LiBe⁶⁺ at a bond length of 5, lowest δ state: bounding the mean distance from the nucleus of charge 4 from both sides by a moment bootstrap

An electron moves around two fixed nuclei on the z axis: A, of charge 4, at z = −2.5, and B, of charge 3, at z = 2.5. Its distances are a from A and b from B. E is the lowest level with angular momentum 2 about the z axis. In atomic units, without the constant Coulomb energy between A and B,
  H = −∇²/2 + V, with V = −4/a − 3/b.
Take it as known from a trial state that E ≤ −1.468846. The trial state's other means are not bounds, however. The task is to bound the mean distance from the nucleus of charge 4 in the exact state, without a basis set.

The configurations are |a − b| ≤ 5 ≤ a + b. Let c = (a² + b² − 25)/(2ab), the cosine of the angle between the directions to A and B. The lowest state is unique and has no nodes beyond those that its symmetry forces, so it is χ times a function of a and b, where χ = (x + iy)². As ∇²χ = 0, ∇²(χf) = χΔf, where Δf = ∇²f + 2∇χ·∇f/χ. Then
  |∇a|² = 1, |∇b|² = 1, ∇a·∇b = c, Δa = 6/a, Δb = 6/b.
The quantity to bound is the mean of O = a. In the trial state, which comes from a large variational calculation, this mean is about 2.68 (computed).

Let ψ be the lowest state, ⟨X⟩ the mean of X with weight |ψ|², and g = ∇ ln(ψ/χ). For any function f, ⟨f(H − E)⟩ = 0, which after integrating by parts reads
  ⟨f|g|²/2 + f(V − E) − Δf/4⟩ = 0.
For any vector field Y, integrating by parts gives
  ⟨Y·g + div Y/2⟩ = 0,
where div includes the weight |χ|², so that div(h∇v) = ∇h·∇v + hΔv. Here Y and ∇f must stay bounded near the charges, have no jumps, and grow at most like a power, so that no boundary term is left. The bootstrap keeps a few of these identities, forgets that they come from a wave function, and allows any probability distribution of the configuration and of g that satisfies them. The bound is the most extreme mean of any allowed distribution. An identity that this distribution already satisfies can't improve it alone. One that it violates may not either, if other distributions tie with it. To prove a bound, add the identities with multipliers, so that f and Y become sums. Completing the square in g gives
  ⟨f(V − E) − Δf/4 + div Y/2 − |Y|²/(2f)⟩ ≤ 0, provided that f ≥ 0.
As f ≥ 0, this stays true with E raised to −1.468846. Call the function in these brackets U. Then if O + U ≥ C everywhere, ⟨O⟩ ≥ C, and if O − U ≤ C everywhere, ⟨O⟩ ≤ C. “Proved” means that this was verified rigorously for all configurations by Bernstein subdivision. Proved bounds are rounded outwards. Limits are for ε → 0⁺, and a vanishing probability can still add to a mean that is large there. The distributions are rounded, so they meet even the kept identities only to within about 3% of their terms.

Each round scans a list of 26 simple identities for single additions, taking each f with its matching Y. It also looks for groups, by adding all the identities up to some degree and, if they gain, dropping the least useful in turn. It sets aside additions that gain too little, are numerically doubtful, or would bring more than 6 new identities or 14 in all. Of the rest it keeps the one with the largest estimate of ln(old gap/new gap)/(n + 1), even if another has a better bound. Here n is the number of identities added, and the gap is to the trial state's mean of O. Any other additions shown are picked afterwards, and only if their bounds are worse and don't nearly tie. The tests on the distributions also come afterwards, and play no part in the choice.

First the lower bound. Start with (1), (2) and (3):
  (1) f = 1: ⟨|g|²⟩/2 − 4⟨1/a⟩ − 3⟨1/b⟩ − E = 0.
  (2) Y = ∇a: ⟨∇a·g⟩ + 3⟨1/a⟩ = 0.
  (3) Y = ∇b: ⟨∇b·g⟩ + 3⟨1/b⟩ = 0.
With f = 0.1 and Y = 0.3∇a + 0.1∇b, ⟨O⟩ ≥ 0.76 is proved.
The allowed distribution with the smallest ⟨O⟩ is about this one (computed), which no wave function has:
  probability 1 at a = 0.77, b = 5.77 (on the axis, on the side of A), with g = −3∇a − ∇b
  probability 1.1ε at a = 5 + ε, b = ε (at B), with g = −3∇a − ∇b

Round 1. Some of the candidate identities, tested on this distribution with E = −1.468846:
  (4) f = b: ⟨b|g|²⟩/2 − 3⟨1/b⟩/2 − 3 − 4⟨b/a⟩ − E⟨b⟩ = 0.
    Here the left side is 46.2 − 1.9 − 3.0 − 30.0 + 8.5 ≈ 19.8.
  (5) f = a: ⟨a|g|²⟩/2 − 3⟨1/a⟩/2 − 4 − 3⟨a/b⟩ − E⟨a⟩ = 0.
    Here the left side is 6.2 − 1.9 − 4.0 − 16.9 + 1.1 ≈ −15.5.
  (6) f = a²: ⟨a²|g|²⟩/2 − 7/2 − 3⟨a²/b⟩ − 4⟨a⟩ − E⟨a²⟩ = 0.
    Here the left side is 4.7 − 3.5 − 82.8 − 3.1 + 0.9 ≈ −83.8.
  (7) Y = a²∇a: ⟨a²∇a·g⟩ + 4⟨a⟩ = 0.
    Here the left side is −2.37 + 3.08 ≈ 0.71.
  (8) Y = a²∇b: ⟨a²∇b·g⟩ + 3⟨a²/b⟩ + ⟨ac⟩ = 0.
    Here the left side is −2.4 + 82.8 + 0.8 ≈ 81.2.
  (9) f = ab: ⟨ab|g|²⟩/2 − 3⟨a/b⟩/2 − 3⟨b/a⟩/2 − 3⟨a⟩ − 4⟨b⟩ − ⟨c⟩/2 − E⟨ab⟩ = 0.
    Here the left side is 35.5 − 8.5 − 11.2 − 2.3 − 23.1 − 0.5 + 6.5 ≈ −3.6.
  (10) Y = ab∇a: ⟨ab∇a·g⟩ + 7⟨b⟩/2 + ⟨ac⟩/2 = 0.
    Here the left side is −17.8 + 20.2 + 0.4 ≈ 2.8.
  (11) Y = ab∇b: ⟨ab∇b·g⟩ + 7⟨a⟩/2 + ⟨bc⟩/2 = 0.
    Here the left side is −17.8 + 2.7 + 2.9 ≈ −12.2.
  (12) Y = b∇a: ⟨b∇a·g⟩ + 3⟨b/a⟩ + ⟨c⟩/2 = 0.
    Here the left side is −23.1 + 22.5 + 0.5 ≈ −0.1.
  (13) Y = a∇a: ⟨a∇a·g⟩ + 7/2 = 0.
    Here the left side is −3.08 + 3.50 ≈ 0.42.
  (14) Y = a∇b: ⟨a∇b·g⟩ + 3⟨a/b⟩ + ⟨c⟩/2 = 0.
    Here the left side is −3.1 + 16.9 + 0.5 ≈ 14.3.
Adding identities to those kept so far would give (computed):
  (6), (7) and (8): ⟨O⟩ ≥ 1.74
  (9), (10) and (11): ⟨O⟩ ≥ 1.41
  (5), (13) and (14): ⟨O⟩ ≥ 1.65
  (4), (5) and (12): ⟨O⟩ ≥ 2.40
Keep (4), (5) and (12). Leaving one of them out would give, for example (computed):
  (4) and (5) alone: ⟨O⟩ ≥ 1.26
  (4) and (12) alone: ⟨O⟩ ≥ 2.19
With f = 1.8 − 0.26a + 2.3b and Y = (4b − 2.2)∇a + 3.56∇b, ⟨O⟩ ≥ 2.39 is proved.
The allowed distribution with the smallest ⟨O⟩ is about this one (computed), which no wave function has:
  probability 0.784 at a = 1.99, b = 5.49 (on the side of A), with g = −1.42∇a − 0.26∇b
  probability 0.13 at a = 2, b = 3 (between A and B, on the side of A), with g = −1.2∇a − 0.435∇b
  probability 0.057 at a = 8.4, b = 3.4 (on the axis, on the side of B), with g = −1.53∇a − 0.479∇b
  probability 0.029 at a = 3.5, b = 1.5 (between A and B, on the side of B), with g = −0.876∇a − 0.82∇b

Round 2. Some of the candidate identities, tested on this distribution with E = −1.468846:
  (9) as above.
    Here the left side is 13.8 − 0.9 − 3.6 − 7.2 − 19.7 − 0.1 + 16.3 ≈ −1.4.
  (10) as above.
    Here the left side is −17.0 + 17.3 + 0.4 ≈ 0.7.
  (11) as above.
    Here the left side is −9.96 + 8.40 + 0.78 ≈ −0.78.
  (15) Y = b∇b: ⟨b∇b·g⟩ + 7/2 = 0.
    Here the left side is −3.75 + 3.50 ≈ −0.25.
  (13) as above.
    Here the left side is −3.55 + 3.50 ≈ −0.05.
  (6) as above.
    Here the left side is 12.0 − 3.5 − 6.5 − 9.6 + 11.8 ≈ 4.2.
  (14) as above.
    Here the left side is −2.09 + 1.74 + 0.11 ≈ −0.24.
Adding identities to those kept so far would give (computed):
  (9), (10) and (11): ⟨O⟩ ≥ 2.431
  (14): ⟨O⟩ ≥ 2.425
  (15): no gain (meaning under about 1% of what is left to gain)
  (6), (13), (14) and (15): ⟨O⟩ ≥ 2.587
Keep (6), (13), (14) and (15). Leaving one of them out would give, for example (computed):
  (6), (13) and (15) alone: ⟨O⟩ ≥ 2.516
  (13), (14) and (15) alone: ⟨O⟩ ≥ 2.442
With f = 20.529 − 3.37a + 3.076b + 0.1a² and Y = (21.3 − 4a + 5b)∇a + (5.87 + 1.1a − 0.14b)∇b, ⟨O⟩ ≥ 2.583 is proved.
The allowed distribution with the smallest ⟨O⟩ is about this one (computed), which no wave function has:
  probability 0.7 at a = 2.19, b = 4.88 (on the side of A), with g = −1.29∇a − 0.27∇b
  probability 0.18 at a = 3.7, b = 6.7 (on the side of A), with g = −1.33∇a − 0.3∇b
  probability 0.044 at a = 5.6, b = 3.2 (on the side of B), with g = −1.02∇a − 0.791∇b
  probability 0.041 at a = 3, b = 2 (between A and B, on the side of B), with g = −1.1∇a − 0.509∇b
  probability 0.035 at a = 0.6, b = 5.6 (on the axis, on the side of A), with g = −1.31∇a − 0.16∇b

Round 3. Some of the candidate identities, tested on this distribution with E = −1.468846:
  (8) as above.
    Here the left side is −6.14 + 5.02 + 0.72 ≈ −0.40.
  (9) as above.
    Here the left side is 13.4 − 0.8 − 3.4 − 7.8 − 20.2 − 0.1 + 19.2 ≈ 0.3.
  (10) as above.
    Here the left side is −18.2 + 17.6 + 0.4 ≈ −0.2.
  (11) as above.
    Here the left side is −10.0 + 9.1 + 0.8 ≈ −0.1.
  (16) f = b²: ⟨b²|g|²⟩/2 − 7/2 − 4⟨b²/a⟩ − 3⟨b⟩ − E⟨b²⟩ = 0.
    Here the left side is 26.9 − 3.5 − 47.0 − 15.1 + 38.9 ≈ 0.2.
  (17) Y = b²∇a: ⟨b²∇a·g⟩ + 3⟨b²/a⟩ + ⟨bc⟩ = 0.
    Here the left side is −37.0 + 35.3 + 1.6 ≈ −0.1.
  (18) Y = b²∇b: ⟨b²∇b·g⟩ + 4⟨b⟩ = 0.
    Here the left side is −19.9 + 20.2 ≈ 0.3.
Adding identities to those kept so far would give (computed):
  (8): ⟨O⟩ ≥ 2.602
  (9), (10) and (11): ⟨O⟩ ≥ 2.592
  (16), (17) and (18): ⟨O⟩ ≥ 2.600
  (8) and (18): ⟨O⟩ ≥ 2.609
  (18): no gain
  (11): no gain
Keep (8) and (18). With f = 23.257 − 4.03a + 2.63b + 0.07a² and Y = (25.2 − 5a + 4.3b)∇a + (5.8 + 1.3a − 0.26b − 0.09a² + 0.008b²)∇b, ⟨O⟩ ≥ 2.605 is proved.
One more round was tried, but did not end in a better proved bound.

Now the upper bound. Start with (1), (2) and (3).
No bound is found with these alone, so the search first adds (5) and (14).
With f = 1.12a and Y = 0.8∇a + (1.2a − 0.4)∇b, ⟨O⟩ ≤ 4.17 is proved.
The allowed distribution with the largest ⟨O⟩ is about this one (computed), which no wave function has:
  probability 0.966 at a = 4.3, b = 9.3 (on the axis, on the side of A), with g = −0.17∇a − 0.988∇b
  probability 0.034 at a = 0.165, b = 4.835 (between A and B, on the side of A), with g = −4.33∇a + 1.1∇b
  probability 0.2ε at a = 5 + ε, b = ε (at B), with g = −0.14∇a − ∇b

Round 1. Some of the candidate identities, tested on this distribution with E = −1.468846:
  (12) as above.
    Here the left side is −11.3 + 9.3 + 0.5 ≈ −1.5.
  (15) as above.
    Here the left side is −9.51 + 3.50 ≈ −6.01.
  (16) as above.
    Here the left side is 68 − 4 − 97 − 27 + 124 ≈ 64.
  (17) as above.
    Here the left side is −101 + 73 + 9 ≈ −19.
  (18) as above.
    Here the left side is −92.4 + 36.6 ≈ −55.8.
Adding identities to those kept so far would give (computed):
  (12): ⟨O⟩ ≤ 4.07
  (12) and (15): ⟨O⟩ ≤ 3.37
  (15): ⟨O⟩ ≤ 3.79
  (16), (17) and (18): ⟨O⟩ ≤ 3.41
Keep (12) and (15). With f = 2.4 + 1.6a and Y = (1 + 1.14b)∇a + (3.1 + 1.7a − 0.9b)∇b, ⟨O⟩ ≤ 3.39 is proved.
The allowed distribution with the largest ⟨O⟩ is about this one (computed), which no wave function has:
  probability 0.472 at a = 2.29, b = 4.65 (on the side of A), with g = −1.04∇a − 0.463∇b
  probability 0.27 at a = 2.47, b = 4.89 (on the side of A), with g = −1.04∇a − 0.456∇b
  probability 0.15 at a = 6.04, b = 2.3 (on the side of B), with g = −0.3∇a − 0.937∇b
  probability 0.05 at a = 7, b = 12 (on the axis, on the side of A), with g = −1.08∇a − 0.31∇b
  probability 0.048 at a = 6.65, b = 2.35 (on the side of B), with g = −0.28∇a − 0.942∇b
  probability 0.01 at a = 7.4, b = 2.4 (on the axis, on the side of B), with g = −0.26∇a − 0.949∇b

Round 2. Some of the candidate identities, tested on this distribution with E = −1.468846:
  (4) as above.
    Here the left side is 3.40 − 0.38 − 3.00 − 6.62 + 6.75 ≈ 0.15.
  (13) as above.
    Here the left side is −3.61 + 3.50 ≈ −0.11.
  (19) f = a³: ⟨a³|g|²⟩/2 − 6⟨a⟩ − 3⟨a³/b⟩ − 4⟨a²⟩ − E⟨a³⟩ = 0.
    Here the left side is 58 − 20 − 77 − 59 + 115 ≈ 17.
  (20) Y = a³∇a: ⟨a³∇a·g⟩ + 9⟨a²⟩/2 = 0.
    Here the left side is −82.6 + 66.2 ≈ −16.4.
  (21) Y = a³∇b: ⟨a³∇b·g⟩ + 3⟨a³/b⟩ + 3⟨a²c⟩/2 = 0.
    Here the left side is −88.0 + 76.6 + 12.8 ≈ 1.4.
Adding identities to those kept so far would give (computed):
  (4): ⟨O⟩ ≤ 3.36
  (13): ⟨O⟩ ≤ 3.36
  (19), (20) and (21): ⟨O⟩ ≤ 3.11
Keep (19), (20) and (21). Leaving one of them out would give, for example (computed):
  (19) and (20) alone: no gain
With f = 7.39 + 0.725a + 0.035a³ and Y = (9 + 0.3b − 0.0007a³)∇a + (2.9 + a − 0.6b + 0.06a³)∇b, ⟨O⟩ ≤ 3.13 is proved.
The allowed distribution with the largest ⟨O⟩ is about this one (computed), which no wave function has:
  probability 0.849 at a = 2.86, b = 5.13 (on the side of A), with g = −1.02∇a − 0.397∇b
  probability 0.1 at a = 5.36, b = 3.21 (on the side of B), with g = −0.591∇a − 0.934∇b
  probability 0.037 at a = 0.6, b = 4.4 (between A and B, on the side of A), with g = −1.32∇a − 0.11∇b
  probability 0.01 at a = 8.6, b = 13.6 (on the axis, on the side of A), with g = −0.352∇a − 1.16∇b
  probability 0.004 at a = 4.85, b = 0.15 (between A and B, on the side of B), with g = −0.602∇a − 0.974∇b

Round 3. Some of the candidate identities, tested on this distribution with E = −1.468846:
  (13) as above.
    Here the left side is −3.46 + 3.50 ≈ 0.04.
  (22) f = a²b: ⟨a²b|g|²⟩/2 − 3⟨a²/b⟩/2 − 7⟨b⟩/2 − 3⟨a²⟩ − 4⟨ab⟩ − ⟨ac⟩ − E⟨a²b⟩ = 0.
    Here the left side is 45.3 − 4.4 − 17.4 − 32.0 − 61.8 − 1.0 + 80.8 ≈ 9.5.
  (23) Y = a²b∇a: ⟨a²b∇a·g⟩ + 4⟨ab⟩ + ⟨a²c⟩/2 = 0.
    Here the left side is −65.2 + 61.8 + 2.0 ≈ −1.4.
  (10) as above.
    Here the left side is −17.9 + 17.4 + 0.5 ≈ 0.0.
  (11) as above.
    Here the left side is −12.7 + 10.8 + 0.8 ≈ −1.1.
  (24) Y = a²b∇b: ⟨a²b∇b·g⟩ + 7⟨a²⟩/2 + ⟨abc⟩ = 0.
    Here the left side is −51.9 + 37.3 + 5.8 ≈ −8.8.
Adding identities to those kept so far would give (computed):
  (13): no gain
  (10): no gain
  (11): ⟨O⟩ ≤ 3.05
  (22), (23) and (24): ⟨O⟩ ≤ 2.83
Keep (22), (23) and (24). Leaving one of them out would give, for example (computed):
  (22) and (23) alone: ⟨O⟩ ≤ 2.95
  (22) and (24) alone: ⟨O⟩ ≤ 2.93
With f = 9.59 + 1.41a + 0.0835a³ + 0.016a²b and Y = (14.4 − 0.02b − 0.01a³ + 0.13a²b)∇a + (−0.16 + 2.3a − 0.03b + 0.15a³ − 0.1a²b)∇b, ⟨O⟩ ≤ 2.833 is proved.
The allowed distribution with the largest ⟨O⟩ is about this one (computed), which no wave function has:
  probability 0.663 at a = 3.15, b = 5.19 (on the side of A), with g = −1.18∇a − 0.37∇b
  probability 0.17 at a = 1.48, b = 5.78 (on the side of A), with g = −1.31∇a − 0.19∇b
  probability 0.08 at a = 1, b = 4 (between A and B, on the side of A), with g = −1.33∇a − 0.16∇b
  probability 0.079 at a = 4.5, b = 1.9 (on the side of B), with g = −0.764∇a − 0.826∇b
  probability 0.005 at a = 3.85, b = 1.15 (between A and B, on the side of B), with g = −0.799∇a − 0.774∇b
  probability 0.003 at a = 11, b = 6 (on the axis, on the side of B), with g = −0.645∇a − 1.03∇b
  probability 0.72ε³ at a = 1/ε, b = 1/ε + 5 (far away, on the axis, on the side of A), with g = −1.21∇a − 0.503∇b

Round 4. Some of the candidate identities, tested on this distribution with E = −1.468846:
  (4) as above.
    Here the left side is 4.52 − 0.34 − 3.00 − 8.45 + 7.22 ≈ −0.05.
  (18) as above.
    Here the left side is −18.8 + 19.7 ≈ 0.9.
  (13) as above.
    Here the left side is −3.51 + 3.50 ≈ −0.01.
  (16) as above.
    Here the left side is 23.5 − 3.5 − 43.4 − 14.8 + 37.0 ≈ −1.2.
Adding identities to those kept so far would give (computed):
  (4): no gain
  (18): ⟨O⟩ ≤ 2.800
  (13): ⟨O⟩ ≤ 2.823
  (16): ⟨O⟩ ≤ 2.782
Keep (16). With f = 15.11 + 1.87a − 0.1b² + 0.0921a³ − 0.004a²b and Y = (24.5 − 1.13b − 0.03a³ + 0.14a²b)∇a + (−0.34 + 3.1a − 0.04b + 0.2a³ − 0.17a²b)∇b, ⟨O⟩ ≤ 2.787 is proved.

Together, 2.605 ≤ ⟨O⟩ ≤ 2.787.